Inner projections for two particles on a sphere around a magnetic monopole, with van der Waals repulsion

Two charged particles on a sphere that is pierced evenly by four flux quanta have H = ½(π₁² + π₂²) + V, with V = 80/r⁶ along the chord r, for unit radius. The π are kinetic momenta, every Landau level is kept, and there is no Zeeman term. E is the lowest level with total angular momentum 0, whose states are spatially symmetric.

Bounds are rounded outwards (lower ones down, upper ones up). Gaps come from the printed numbers.

Write the state as f(r) times the free state in the lowest Landau level. On f, H = 2 + K + V, and means ⟨…⟩ have the weight r⁹ on [0, 2]. Here Krᵏ = ¼k(k + 10) rᵏ − k(k + 8) rᵏ⁻², so Kr = −9/r + (11/4)r and Kr² = −20 + 6r². Its levels are 0, 6, 14, … ⟨Krᵏ⟩ = 0 and ⟨r⟩ = 20/11 give ⟨r⁻¹⟩ = 5/9, ⟨r²⟩ = 10/3, ⟨r³⟩ = 80/13, ⟨r⁴⟩ = 80/7, ⟨r⁵⟩ = 64/3, ⟨r⁶⟩ = 40, ⟨r⁷⟩ = 1280/17, ⟨r⁸⟩ = 1280/9, ⟨r⁹⟩ = 5120/19 and ⟨r¹⁰⟩ = 512.

Schwarz's inequality gives V ≥ |g⟩⟨g|/⟨g²/V⟩ for any g. Choosing g = (K − ε)f makes this weaker repulsion solvable: it lifts as many of K's levels above ε as the quadratic form G = ⟨fg⟩ + ⟨g²/V⟩ has negative directions. Try f = 1, with Kf = 0 and 1/V = r⁶/80:
⟨r⁶f²⟩ = ⟨r⁶⟩ = 40.
So G = (1/2)ε² − ε, negative from 0 to 2.000. Hence E − 2 ≥ 2.000.

At ε = 2.304, one level must be lifted:
f = 1 − 0.9r − 0.064r²
g = 8.1/r − 1.024 − 0.4014r − 0.236544r²
⟨fg⟩ ≈ ⟨8.1/r − 8.314 + 0.0018r + 0.190252r² + 0.238579r³ + 0.0151388r⁴⟩ ≈ −1.53536
⟨g²/V⟩ ≈ ⟨0.820125r⁴ − 0.20736r⁵ − 0.0681763r⁶ − 0.0376243r⁷ + 0.00806955r⁸ + 0.00237372r⁹ + 0.000699413r¹⁰⟩ ≈ 1.53466.
G ≈ −0.00070 < 0, so E − 2 ≥ 2.304. Bazley's projection on 1, 2, 4, 8 and 16 of K's eigenfunctions gives 2.000, 2.2996, 2.30673, 2.3073880 and 2.307391747.

Building f from the first n of 1, r, r², …, with Rayleigh–Ritz in the same, encloses E − 2. Gaps are relative to V's shift of this level, about 2.31.
n | lower | upper | gap | time
2 | 2.304 | 2.330 | 1.1% | 10 ms
3 | 2.3049 | 2.3117 | 0.29% | 10 ms
4 | 2.30716 | 2.30785 | 0.030% | 10 ms
6 | 2.307366 | 2.307416 | 0.0022% | 20 ms
8 | 2.3073897 | 2.3073942 | 0.00019% | 30 ms
12 | 2.307391738 | 2.307391836 | 4.2×10⁻⁶% | 60 ms
So, with Bazley's lower bound, 4.307391747 ≤ E ≤ 4.307391836.